Onsager's bound for 19 line charges in an anisotropic harmonic trap

19 classical line charges (or point vortices) move in a plane, each of charge q = 1. A pair at distance r has the energy −qq′ ln r, and the trap gives each particle (x² + 6y²)/2. Enclose the lowest energy E₀.

Bounds are rounded outwards (lower ones down, upper ones up). Gaps come from the printed bounds.

Onsager's idea is to smear each charge over a disc of radius a. By Newton's theorem that can only lower the repulsions, and it adds the self-energy q²(1/8 − ½ ln a). The result is a charged fluid, whose energy is convex in its density, so it can't lie below the fluid's equilibrium.

The fluid. A uniform ellipse with charge Q = 19 and semi-axes X, Y has the inner field 2Q(x/X, y/Y)/(X + Y). To cancel the trap it needs X(X + Y) = 38 and Y(X + Y) = 19/3. So (X + Y)² = 133/3, X = 5.7071 and Y = 0.9512. Its energy is Q²[3/8 − ½ ln((X + Y)/2)] = 361[3/8 − ¼ ln(133/12)] = −81.716.

Smearing also raises a particle's trap energy by (7/8)qa². The two costs are least at a² = (2/7)q, when the disc has the fluid's density, and then total q²(3/8 − ½ ln a). So a = 0.5345, and with the unrounded a each particle costs 0.68819. Subtracting 13.076 gives E₀ ≥ −94.792.

The best of 300 numerical descents gives −94.792 ≤ E₀ ≤ −94.632. Smearing adds 1.357 to each of its second moments Σqx², which the table compares with the fluid's.
axis | fluid's edge | farthest particle | fluid's moment | crystal's | smeared crystal's
x | 5.71 | 5.02 | 154.7 | 153.1 | 154.5
y | 0.95 | 0.47 | 4.298 | 2.982 | 4.339

Overlapping discs account for 8.9% of the gap (uncertified, from unrounded values): 29 pairs within 1.07, the closest at 0.87. The rest is the smeared crystal's energy above the fluid's. Relative to Σq² = 19, the gap is 0.84%. Other shapes, each at its best size, do no better:
smearing | lower bound | gap
hollow rings | −95.71 | 5.7%
Gaussian clouds | −95.159 | 2.8%